Choosing moments to bound the energy of a C₁₂H₁₀ non-Kekulé diradical with one square and one hexagon in the Hubbard model

The molecule is C₁₂H₁₀, with the SMILES [CH2]C(=C)C1=Cc2cccc([CH2])c21. Its 12 carbons, numbered in that order, have one π orbital each, and the 13 bonds are 1–2–3, 4–5–…–11, 2–4, 4–12, 6–12 and 10–12. The Hamiltonian is H = −t Σ hᵢⱼ + U Σ nᵢ↑nᵢ↓, where hᵢⱼ = Σσ (c†ᵢσ cⱼσ + h.c.) hops along a bond. Here t = 1 and U = 6, so energies are in units of t.

E₀ is the lowest energy of this finite lattice model with 12 π electrons. Which of 12 families of constraints raise a lower bound on it most cheaply?

Bounds are rounded outwards (lower ones down, upper ones up), and in the table of candidates, shares between 1.5% and 2% are rounded down. Unless stated otherwise, gaps and percentages come from the printed numbers.

The Hückel levels are ±2.490, ±1.793, ±1.414, ±1.218, ±0.319 and 0 (twice), so 12 free electrons leave an open shell, with two in the two orbitals at 0, at a total of −14.47. With the interaction, the best determinant found, which breaks spin symmetry with |n↑ − n↓| up to 0.95, gives E₀ ≤ −4.131, and a Lanczos vector of spin 0 over 853,776 determinants gives E₀ ≤ −5.106. Their difference, 0.975, serves as the correlation energy.

A ground state makes the matrix ⟨A†B⟩ positive semidefinite for A, B in any list of operators, and has ⟨A†(Σnᵢ − 12)⟩ = 0, so the least ⟨H⟩ under these conditions is a lower bound. The first list has 1, cᵢσ, nᵢ, nᵢ↑nᵢ↓, cᵢ↑cᵢ↓, the spins Sᵢ and their adjoints. Averaging over spin rotations, particle–hole conjugation and the symmetry (1↔3) leaves 265 unknown moments, and the bound is −14.468, which up to rounding is no better than dropping the interaction. No state has the optimal moments found. They make atom 2 empty, single and double with probabilities p₀ = 0.000, p₁ = 1.000 and p₂ = 0.000, for which Cauchy–Schwarz limits √(⟨h₁₂⟩² + ⟨h₂₃⟩² + ⟨h₂₄⟩²) to √(8p₁)(√p₀ + √p₂) = 0.00, yet they have √(1.287² + 1.287² + 0.796²) = 1.99.

At atom 2 the equations of motion are
  [c₂↑, H] = −c₁↑ − c₃↑ − c₄↑ + 6n₂↓c₂↑,
  [n₂↓c₂↑, H] = 6n₂↓c₂↑ − (n₂↓c₁↑ − S⁻₂c₁↓ + c†₁↓c₂↑c₂↓) − (n₂↓c₃↑ − S⁻₂c₃↓ + c†₃↓c₂↑c₂↓) − (n₂↓c₄↑ − S⁻₂c₄↓ + c†₄↓c₂↑c₂↓).
They suggest some of these 12 candidates, each taken together with adjoints, spin-rotated images and i ↔ j:
- Hubbard operators: nᵢ↓cᵢ↑ on the 12 atoms
- hops: Σσ c†ᵢσ cⱼσ on the 13 bonds
- triplet pairs: cᵢ↑cⱼ↑ on the 13 bonds
- spin-dressed electrons: Sᶻᵢcⱼ↑ + S⁻ᵢcⱼ↓ on the 13 bonds
- charge-dressed electrons: nᵢcⱼ↑ on the 13 bonds
- pair-dressed holes: c†ⱼ↓cᵢ↑cᵢ↓ on the 13 bonds
- electron triples: cᵢ↑cᵢ↓cⱼ↑ on the 13 bonds
- assisted hops: Σσ (nᵢ,−σ − ½)c†ᵢσ cⱼσ on the 13 bonds
- distant spin dressings: Sᶻᵢcₖ↑ + S⁻ᵢcₖ↓ on the 17 pairs i, k two bonds apart
- distant hops: c†ᵢσ cₖσ′ on the 17 pairs i, k two bonds apart
- two-site density matrices: ρ ⪰ 0 on the 13 bonds
- three-site density matrices: ρ ⪰ 0 on the 19 connected triples

Each round tries every candidate left. The table gives the share of the remaining gap that it closes, and in brackets the moments that it adds. Of those that close at least 2% and a third of the round's largest share, the best per added moment is kept. A row ends when its family is kept. We stop after six rounds. Figures for sets whose bounds aren't printed use unrounded values.

candidate | round 1 | round 2 | round 3 | round 4 | round 5 | round 6
Hubbard operators | 85% (81) | 75% (69)
hops | 51% (243) | 34% (243) | 0% (243) | 0% (243) | 1% (172) | 1% (172)
triplet pairs | 0% (67) | 0% (67) | 0% (67) | 0% (67) | 0% (49) | 0% (49)
spin-dressed electrons | 0% (237) | 38% (225) | 57% (334)
charge-dressed electrons | 68% (237) | 49% (225) | 18% (334) | 3% (530) | 9% (442) | 9% (638)
pair-dressed holes | 51% (208) | 23% (208) | 7% (317) | 1.6% (548) | 11% (442)
electron triples | 0% (163) | 12% (151) | 0% (151) | 0% (151) | 0.4% (98) | 1% (98)
assisted hops | 49% (729) | 36% (717) | 0% (717) | 0% (717) | 0.4% (540) | 1% (540)
distant spin dressings | 0% (347) | 20% (347) | 29% (484) | 55% (789) | 17% (754) | 18% (985)
distant hops | 0% (698) | 14% (698) | 3% (667) | 39% (612) | 0% (594) | 0% (594)
two-site density matrices | 38% (12)
three-site density matrices | 75% (643) | 59% (631) | 25% (600) | 47% (512)

round | added | moments | largest block | seconds for the kept set | E₀ ≥ | gap/correlation energy
1 | two-site density matrices | 277 | 12 | 0.08 | −10.896 | 594%
2 | Hubbard operators | 346 | 22 | 0.09 | −6.544 | 147%
3 | spin-dressed electrons | 680 | 46 | 0.2 | −5.730 | 64%
4 | three-site density matrices | 1192 | 46 | 1 | −5.438 | 34%
5 | pair-dressed holes | 1634 | 70 | 1.7 | −5.400 | 30%
6 | distant spin dressings | 2619 | 101 | 5.6 | −5.346 | 25%

The spin-dressed electrons work together with the two-site density matrices: they raise the bound by under 0.001 in round 1, but by 2.172 in round 2. Once the Hubbard operators are in, the gain from three-site density matrices falls from 3.444 to 0.359. Leaving one family out of the final set multiplies its gap by 1.00 (two-site density matrices), 4.3 (Hubbard operators), 2.8 (spin-dressed electrons), 1.13 (three-site density matrices), 1.15 (pair-dressed holes) and 1.23 (distant spin dressings).

Here are some uncertified moments of the optima found, beside the symmetry-averaged trial state's. Some spin correlations are left out.

moment | round 1 | round 2 | round 6 | trial state
⟨n₁↑n₁↓⟩ | 0.042 | 0.030 | 0.032 | 0.032
⟨n₂↑n₂↓⟩ | 0.042 | 0.082 | 0.076 | 0.075
⟨n₄↑n₄↓⟩ | 0.038 | 0.067 | 0.070 | 0.068
⟨n₅↑n₅↓⟩ | 0.031 | 0.047 | 0.050 | 0.049
⟨n₆↑n₆↓⟩ | 0.051 | 0.071 | 0.072 | 0.071
⟨h₁₂⟩ | 1.111 | 0.895 | 0.780 | 0.787
⟨h₂₄⟩ | 1.051 | 0.742 | 0.609 | 0.566
⟨h₄₅⟩ | 0.962 | 0.781 | 0.748 | 0.736
⟨h₄,₁₂⟩ | 0.968 | 0.702 | 0.656 | 0.615
⟨h₅₆⟩ | 0.952 | 0.757 | 0.622 | 0.595
⟨S₁·S₂⟩ | – | – | −0.384 | −0.394
⟨S₂·S₄⟩ | – | – | −0.219 | −0.202
⟨S₄·S₅⟩ | – | – | −0.400 | −0.403
⟨S₄·S₁₂⟩ | – | – | −0.321 | −0.298

The mean occupations per one-electron orbital, each rounded on its own, are:

level | round 1 | round 2 | round 6 | trial state
−2.490 | 1.992 | 1.857 | 1.751 | 1.745
−1.793 | 1.958 | 1.767 | 1.673 | 1.656
−1.414 | 1.977 | 1.686 | 1.626 | 1.586
−1.218 | 1.965 | 1.630 | 1.597 | 1.553
−0.319 | 1.908 | 1.208 | 1.264 | 1.229
0.000 | 1.000 | 1.000 | 1.000 | 1.000
0.319 | 0.092 | 0.792 | 0.736 | 0.771
1.218 | 0.035 | 0.370 | 0.403 | 0.447
1.414 | 0.023 | 0.314 | 0.374 | 0.414
1.793 | 0.042 | 0.233 | 0.327 | 0.344
2.490 | 0.007 | 0.143 | 0.249 | 0.255

With the multipliers checked in interval arithmetic, the families kept give −5.346 ≤ E₀ ≤ −5.106. For other values of U, here is the bracket with the first list and Hubbard operators, and the share of it that one more family closes.

U | 1 | 2 | 4 | 8 | 16
E₀ ≤ | −11.923 | −9.842 | −6.883 | −4.008 | −2.109
E₀ ≥ | −12.295 | −10.621 | −8.188 | −5.393 | −3.064
hops | 0% | 0% | 0% | 0% | 0%
triplet pairs | 0% | 0% | 0% | 0% | 0%
spin-dressed electrons | 58% | 59% | 57% | 57% | 59%
charge-dressed electrons | 11% | 13% | 16% | 18% | 16%
pair-dressed holes | 8% | 7% | 6% | 4% | 2%
electron triples | 0% | 0% | 0% | 0% | 0%
assisted hops | 0% | 0% | 0% | 0% | 0%
distant spin dressings | 58% | 49% | 36% | 24% | 13%
distant hops | 0% | 0% | 0% | 0% | 0%
two-site density matrices | 0% | 0% | 0% | 0% | 0%
three-site density matrices | 24% | 20% | 22% | 28% | 32%